The first gap of a non-separable two-dimensional optical lattice, without searching the zone

An atom in the infinite continuum has H = −(∂x² + ∂y²) + V, of period 2π in each coordinate, with

V = −2.5 C₁ − 1.5 C₂ + 2.5 C₃ − C₄
C₁ = cos x
C₂ = cos y
C₃ = cos x cos y
C₄ = cos 2y

All quantities are dimensionless, and Eₙ(k) is the nth Bloch level. Bound Δ = min E₂(k) − max E₁(k).

Bounds are rounded outwards (lower ones down, upper ones up). Percentages and bounds on Δ come from the printed numbers.

First compare with separable potentials. For factors in [−1, 1], a product falls short of 1 by at most the sum of their shortfalls, and is at most the mean of their squares. Both bounds are exact at the origin:

−1 + cos x + cos y ≤ C₃ ≤ 1/2 + (1/4) cos 2x + (1/4) cos 2y
V ≥ V₋ = −2.5 + cos y − cos 2y
V ≤ V₊ = 1.25 − 2.5 cos x + 0.625 cos 2x − 1.5 cos y − 0.375 cos 2y

Their bands are sums of one-dimensional bands, whose edges are periodic or antiperiodic levels. Leaving out the constants:

axis | V₋: band 1 starts above | V₋: band 2 starts above | V₊: band 1 ends below
x | 0.000 | 0.250 | −1.251
y | −0.677 | 0.703 | −0.813

So E₁ ≤ 1.25 − 1.251 − 0.813 = −0.814 and, exciting along x, E₂ ≥ −2.5 + 0.25 − 0.677 = −2.927. These bounds overlap, so they don't decide whether there is a gap.

Next put walls at x, y = ±π. Every Bloch state is allowed by free (Neumann) walls, and every state within hard (Dirichlet) walls obeys any Bloch condition. So at all k, E₂ is at least the second free level N₂, and E₁ at most the first hard level D₁. The box's states separate by parity. Term by term V ≥ −(2.5×1 + 1.5×1 + 2.5×1 + 1×1) = −7.5, and subdividing the cell proves V ≥ v = −4.51.

The factor cosⁿ(x/2) vanishes on the walls, and has ⟨−∂x²⟩ = n²/(8n − 4) and ⟨cos hx⟩ = n!²/[(n − h)!(n + h)!]. The product with n = 2 and 3 has kinetic energy 1/3 + 9/20, and ⟨C₁⟩ = 2/3, ⟨C₂⟩ = 3/4, ⟨C₃⟩ = 1/2 and ⟨C₄⟩ = 3/10. So D₁ ≤ −1.058.

N₂ is the least of the second all-even free level and the other parities' lowest ones.

In large bases of sines and cosines, Ritz's method and a Schur complement, with V ≥ −4.51 on the omitted functions, give:

walls | first function | its energy | lowest level | second level
free | 1 | 0 | [−1.800, −1.799] | [−1.070, −1.069]
free | sin(y/2) | 1 | [−1.744, −1.743] | –
free | sin(x/2) | 1.5 | [−0.644, −0.643] | –
free | sin(x/2) sin(y/2) | 3.125 | [0.869, 0.870] | –
hard | cos(x/2) cos(y/2) | −0.875 | [−1.172, −1.171] | –

So N₂ ≥ −1.744, from the sin(y/2) level, D₁ ≤ −1.171, and Δ ≥ −0.573. Conversely, E₂ ≤ −1.247 at k = (0, 1/2) and E₁ ≥ −1.744 at (1/2, 1/2), so Δ ≤ 0.497. Here the bound on D₁ is 0.573 above that on E₁ and the bound on N₂ is 0.497 below that on E₂. Smaller bases, with at least one function for each level, fall short of that upper bound on Δ as follows.

kinetic energy up to | free functions | N₂ ≥ | D₁ ≤ | Δ ≥ | relative shortfall | time
1 | 6 | −4.59 | −0.87 | −3.72 | 848% | 27 ms
2.5 | 13 | −2.62 | −1.11 | −1.51 | 404% | 70 ms
5 | 22 | −1.84 | −1.12 | −0.72 | 245% | 37 ms
10 | 39 | −1.75 | −1.16 | −0.59 | 219% | 28 ms

Moving one pair of walls to 0 and 2π gives N₂ ≥ −1.795 and D₁ ≤ −0.637 for x; N₂ ≥ −1.248 and D₁ ≤ −1.743 for y. The best of these proves Δ ≥ 0.495.